Temple and Lehmann bounds for a sum of two powers in the p wave

In the continuum in three dimensions, H = −∇² + V(r) (ħ = 1, mass ½), with V(r) = r^(3/2) + r. Bound the lowest level E with ℓ = 1, using N-term polynomials in r times r² e^(−1.5r) or in r² times r² e^(−0.5r²) as reduced radial functions. Errors are relative to the kinetic energy.

Bounds are rounded outwards (lower ones down, upper ones up), and Temple's parameter ρ is rounded down. Errors and the gap come from the printed numbers.

Temple's bound, E ≥ ⟨H⟩ − σ²/(ρ − ⟨H⟩) with σ² = ⟨H²⟩ − ⟨H⟩², follows from (H − E)(H − ρ) ≥ 0. It needs a ρ above ⟨H⟩ and no higher than the rest of this sector's spectrum. Interval arithmetic shows V + 2/r² ≥ 20.8877 + 0.09495021/sinh²(0.23r) − 19.691496 sech²(0.23r). That Pöschl–Teller potential, a constant plus α²s(s − 1)/sinh²(αr) − α²b(b + 1) sech²(αr) with α = 0.23, s = 1.93 and b = 18.8, adds −α²(b − s − 2n)² to that constant for n nodes. It therefore has its second level at 20.8877 − (0.23·14.87)² ≈ 9.191, so take ρ = 9.1. For reference, node counting gives 5.90433775 < E < 5.90433776, with a kinetic energy near 2.31. The tables give the N-term Ritz upper bound, that state's variance and Temple bound, and Lehmann's lower bound. Brackets give errors from the middle of the node count's interval.

For u = r² e^(−1.5r), Hu/u = 6/r − 2.25 + r + r^(3/2). ⟨1/r⟩ = 3/4 = 0.75, ⟨r⟩ = 5/3 ≈ 1.66667 and ⟨r^(3/2)⟩ = 385√3 √π/512 ≈ 2.30848, so ⟨H⟩ ≈ 6.22515. The square is 36/r² − 27/r + 17.0625 + 12√r − 4.5r − 4.5r^(3/2) + r² + 2r^(5/2) + r³, so ⟨H²⟩ ≈ 27.0000 − 20.2500 + 17.0625 + 15.1101 − 7.5000 − 10.3882 + 3.3333 + 10.0034 + 7.7778 ≈ 42.1489 and σ² ≈ 3.396. Temple subtracts 3.396/2.875 ≈ 1.181.
With u normalized and ru added, the matrices of 1, H and H² are S ≈ [[1, 1.66667], [1.66667, 3.33333]], H ≈ [[6.22515, 10.585], [10.585, 23.7821]] and G ≈ [[42.1489, 70.5474], [70.5474, 187.156]]. From the unrounded entries, Ritz's equation is λ² − 16.6483λ + 64.8066 ≈ 0. Lehmann's bound, the best Temple bound in the span, is the root below ρ of det(G − ρH − λ(H − ρS)), here λ² − 26.4601λ + 111.318 ≈ 0.
N | Ritz | its σ² | its Temple bound | Lehmann
1 | 6.23 (14%) | 3.40 | 5.04 (37%) | 5.04 (37%)
2 | 6.21 (13%) | 3.94 | 4.84 (46%) | 5.24 (29%)
3 | 5.996 (4.0%) | 0.938 | 5.69 (9.3%) | 5.816 (3.8%)
4 | 5.918 (0.59%) | 0.372 | 5.80 (4.5%) | 5.860 (1.9%)
6 | 5.9101 (0.25%) | 0.140 | 5.866 (1.7%) | 5.894 (0.45%)
8 | 5.90475 (0.018%) | 0.0263 | 5.8965 (0.34%) | 5.9015 (0.12%)
At N = 8 (80 ms), the Ritz state's innermost 1% of probability carries 79% of σ², and its outermost 1% carries 5%.

For u = r² e^(−0.5r²), Hu/u = 5 + r + r^(3/2) − r². ⟨r⟩ = 8/(3√π) ≈ 1.5045056, ⟨r^(3/2)⟩ ≈ 1.9176856 and ⟨r²⟩ = 5/2 = 2.5, so ⟨H⟩ ≈ 5.922191. The square is 25 + 10r + 10r^(3/2) − 9r² + 2r^(5/2) − r³ − 2r^(7/2) + r⁴, so ⟨H²⟩ ≈ 25.00000 + 15.04506 + 19.17686 − 22.50000 + 6.65441 − 4.51352 − 12.46496 + 8.75000 ≈ 35.14785 and σ² ≈ 0.07550. Temple subtracts 0.07550/3.178 ≈ 0.02376.
Adding r²u gives S ≈ [[1, 2.5], [2.5, 8.75]], H ≈ [[5.92219, 14.496], [14.496, 58.9171]] and G ≈ [[35.1478, 83.2709], [83.2709, 417.912]]. From the unrounded entries, Ritz's equation is λ² − 15.30252λ + 55.51378 ≈ 0. Lehmann's is λ² − 16.84126λ + 64.54634 ≈ 0.
N | Ritz | its σ² | its Temple bound | Lehmann
1 | 5.9222 (0.77%) | 0.0755 | 5.8984 (0.26%) | 5.8984 (0.26%)
2 | 5.9112 (0.30%) | 0.0483 | 5.8960 (0.36%) | 5.8985 (0.25%)
3 | 5.90449 (0.0066%) | 0.00244 | 5.90372 (0.027%) | 5.90375 (0.025%)
4 | 5.90447 (0.0057%) | 0.00208 | 5.90381 (0.023%) | 5.90383 (0.022%)
6 | 5.904352 (0.00062%) | 0.000376 | 5.90423 (0.0047%) | 5.90423 (0.0047%)
8 | 5.9043411 (0.00014%) | 0.000124 | 5.904302 (0.0015%) | 5.904302 (0.0015%)
At N = 8 (60 ms), the Ritz state's innermost 1% of probability carries 50% of σ², and its outermost 1% carries 10%.

With ρ = 9.1, the tables give at best 5.904302 ≤ E ≤ 5.9043411, a gap of 0.0017%.